Lowest level of a hexomino with repulsive walls

· · A ·
B C D E
· F · ·

In the union of these 6 unit squares, a particle has the energy ∫|∇ψ|² + ∮αψ², so that ∂ψ/∂n + αψ = 0 on the boundary. Here α = 0.5 on every wall. Bound the lowest eigenvalue λ, in the continuum. Also bound s = ∫ψ² over the walls with α = 0.5, for the normalized ground state.

Bounds are rounded outwards (lower ones down, upper ones up). Gaps and the bounds on s come from the printed numbers.

A constant ψ gives λ ≤ (0.5×14)/6 = 7/6. Along a straight run of squares, the energy per unit probability is at least the lowest level of an interval with the same length and end coefficients.

direction | runs | length | α at the ends | level ≥
along x | A, F | 1 | 0.5, 0.5 | 0.9219
along x | BCDE | 4 | 0.5, 0.5 | 0.1850
along y | AD, CF | 2 | 0.5, 0.5 | 0.4267
along y | B, E | 1 | 0.5, 0.5 | 0.9219

No square's two runs are cheaper than C's, so slicing gives λ ≥ 0.6117.

From above, try a piecewise bilinear ψ with these corner values:

 ·  · 10 10  ·
 9 13 15 14  9
 9 14 15 13  9
 · 10 10  ·  ·

Summed over A to F, ∫|∇ψ|² = (124 + 124 + 16 + 16 + 124 + 124)/6 = 88 and ∫ψ² = (5464 + 4618 + 7318 + 7318 + 4618 + 5464)/36 = 2900/3. The integral of ψ² is 5626/3 where α = 0.5. So λ ≤ 3077/2900 ≤ 1.062.

Hersch's method gives each shared edge its own number p, and adds p∫ψ² over that edge to the energy on one side and −p∫ψ² on the other, which changes nothing in total. Each square then separates into intervals with these Robin coefficients at their ends (α at walls), and λ is at least the lowest square's level. The table gives each interval's two coefficients and its ground state, with rounded constants and coordinates measured within the square, and adds up the exact levels, each rounded down.

square | x ends: ground state | y ends: ground state | level ≥
A | (0.5, 0.5): cos(0.960x − 0.48) | (−0.286, 0.5): sin(0.257(1−y) + 0.48) | 0.9219 + 0.0662 = 0.9881
B | (0.5, −0.286): sin(0.257x + 0.48) | (0.5, 0.5): cos(0.960y − 0.48) | 0.0662 + 0.9219 = 0.9881
C | (0.286, 0): cos(0.511(1−x)) | (0.286, 0.5): cos(0.853y − 0.32) | 0.2607 + 0.7282 = 0.9889
D | (0, 0.286): cos(0.511x) | (0.5, 0.286): cos(0.853y − 0.53) | 0.2607 + 0.7282 = 0.9889
E | (−0.286, 0.5): sin(0.257(1−x) + 0.48) | (0.5, 0.5): cos(0.960y − 0.48) | 0.0662 + 0.9219 = 0.9881
F | (0.5, 0.5): cos(0.960x − 0.48) | (0.5, −0.286): sin(0.257y + 0.48) | 0.9219 + 0.0662 = 0.9881

Hence λ ≥ 0.9881, set by A, B, E and F. Subdividing tightens this. Each row below uses the optimal p on its grid for the lower bound, and Rayleigh–Ritz with piecewise biquadratic functions for the upper one. Graded parts grow as 1:3:5:… from both ends.

parts per side | numbers p | functions | lower | upper | gap/upper | time
1 | 5 | 39 | 0.9885 | 0.9919 | 0.34% | 8 ms
2 equal | 34 | 125 | 0.9901 | 0.9916 | 0.15% | 20 ms
4 graded | 164 | 441 | 0.99107 | 0.99146 | 0.039% | 30 ms
8 graded | 712 | 1649 | 0.99133 | 0.99144 | 0.011% | 80 ms
16 graded | 2960 | 6369 | 0.991411 | 0.991437 | 0.0026% | 0.3 s

If α = 0.5 is changed to β, the old ground state shows that the new level is at most 0.991437 + (β − 0.5)s.

β | lower | upper | hence
0.25 | 0.53608 | 0.53610 | s ≤ 1.83
0.45 | 0.90590 | 0.90594 | s ≤ 1.72
0.55 | 1.0743 | 1.0745 | s ≥ 1.65
0.75 | 1.3831 | 1.3833 | s ≥ 1.56

The best biquadratic trial state has s = 1.68, with 17.2% along the top of BC, 17.2% along the bottom of DE, 7.7% along the right of F, 7.7% along the left of A and 50.1% along the other eight (rounding makes the sum 99.9%).